Anticommutation bounds for the Kitaev–Ising model on a 2×6 grid

With Pauli matrices X, Y, Z on 12 sites, H is the sum of
ZᵢZⱼ − 2XᵢXⱼ on i–j = 1–7, 2–3, 4–5, 8–9, 10–11
ZᵢZⱼ − 2YᵢYⱼ on i–j = 1–2, 3–4, 5–6, 7–8, 9–10, 11–12
−ZᵢZⱼ on i–j = 2–8, 3–9, 4–10, 5–11, 6–12
Bound its lowest eigenvalue E₀.

Bounds, including those on the stars' eigenvalues, are rounded outwards (lower ones down, upper ones up). Percentages come from the printed bounds.

The 27 terms alone give E₀ ≥ −16×1 − 11×2 = −38. If strings P anticommute in pairs, (Σ cP)² = Σ c². Split H into such groups, and add up their minima:
  Z₁Z₇ − 2Y₇Y₈ ≥ −√5
  −2X₁X₇ + Z₁Z₂ ≥ −√5
  −2X₂X₃ − 2Y₁Y₂ − Z₂Z₈ ≥ −3
  −2X₄X₅ − 2Y₃Y₄ − Z₄Z₁₀ ≥ −3
  −2X₈X₉ − 2Y₉Y₁₀ − Z₃Z₉ ≥ −3
  −2X₁₀X₁₁ − 2Y₁₁Y₁₂ − Z₅Z₁₁ ≥ −3
  −2Y₅Y₆ − Z₆Z₁₂ ≥ −√5
  the 9 terms left, one by one, ≥ −9
So E₀ ≥ −3×√5 − 9×1 − 4×3 ≥ −27.709.

Halving some terms between two groups does better:
  Z₁Z₇ − Y₇Y₈ ≥ −√2
  −X₁X₇ + Z₁Z₂ ≥ −√2
  −X₁X₇ + Z₇Z₈ ≥ −√2
  Z₂Z₃ − Y₁Y₂ ≥ −√2
  −X₂X₃ − Y₁Y₂ − Z₂Z₈ ≥ −√3
  −X₂X₃ + Z₃Z₄ ≥ −√2
  Z₄Z₅ − Y₅Y₆ ≥ −√2
  −X₄X₅ − 2Y₃Y₄ − Z₄Z₁₀ ≥ −√6
  −X₄X₅ + Z₅Z₆ ≥ −√2
  Z₈Z₉ − Y₇Y₈ ≥ −√2
  −X₈X₉ + Z₉Z₁₀ ≥ −√2
  −X₈X₉ − 2Y₉Y₁₀ − Z₃Z₉ ≥ −√6
  Z₁₀Z₁₁ − Y₁₁Y₁₂ ≥ −√2
  −X₁₀X₁₁ + Z₁₁Z₁₂ ≥ −√2
  −X₁₀X₁₁ − Y₁₁Y₁₂ − Z₅Z₁₁ ≥ −√3
  −Y₅Y₆ − Z₆Z₁₂ ≥ −√2
So E₀ ≥ −12×√2 − 2×√3 − 2×√6 ≥ −25.334.

Or split H into stars, each with half of each of one site's bonds. Their lowest eigenvalues are at least −2.001 for {1,7}, −2.233 for {2,3,4,5,8,9,10,11} and −1.619 for {6,12}, so E₀ ≥ −25.104.

From above, take a stabilizer state with Y₁Y₂ = Y₃Y₄ = Y₅Y₆ = Y₇Y₈ = Y₉Y₁₀ = Y₁₁Y₁₂ = +1 and Z₁Z₂ = Z₃Z₄ = Z₅Z₆ = Z₇Z₈ = Z₉Z₁₀ = Z₁₁Z₁₂ = −1. The other 15 terms average 0, as each anticommutes with one of these (Z₁Z₇ with Y₁Y₂, X₁X₇ with Z₁Z₂, Z₂Z₃ with Y₁Y₂, X₂X₃ with Z₁Z₂, Z₄Z₅ with Y₃Y₄, X₄X₅ with Z₃Z₄, Z₈Z₉ with Y₇Y₈, X₈X₉ with Z₇Z₈, …). So E₀ ≤ −6×2 − 6×1 = −18.

A Lanczos vector on 4096 states certifies E₀ ≤ −21.52962. Relative to that upper bound, the groups are 18% off, the stars 17% and the stabilizer state 16%. A moment bound minimizes ⟨H⟩ requiring only ⟨O†O⟩ ≥ 0, for O in the span of 1 and:
  the 36 single Paulis (108 moments after symmetry): E₀ ≥ −36.747, 71% off
  the 27 terms, knowing only which anticommute (Lovász): E₀ ≥ −25.083, 17% off
  the terms, with their true products (174 moments): E₀ ≥ −24.458, 14% off
  + all strings on a site or bond (1089 moments, 0.6 s): E₀ ≥ −22.425, 4.2% off
  + products of touching terms (1759 moments, 2 s): E₀ ≥ −21.879, 1.6% off

Uncertified means of each type of term:
term | Lovász | last relaxation | a ground state
ZZ on 1–7, 2–3, 4–5, … | −0.723 | −0.570 | −0.698
XX | 0.600 | 0.512 | 0.541
ZZ on 1–2, 3–4, 5–6, … | −0.782 | −0.681 | −0.560
YY | 0.691 | 0.624 | 0.551
ZZ on 2–8, 3–9, 4–10, … | 0.497 | 0.467 | 0.532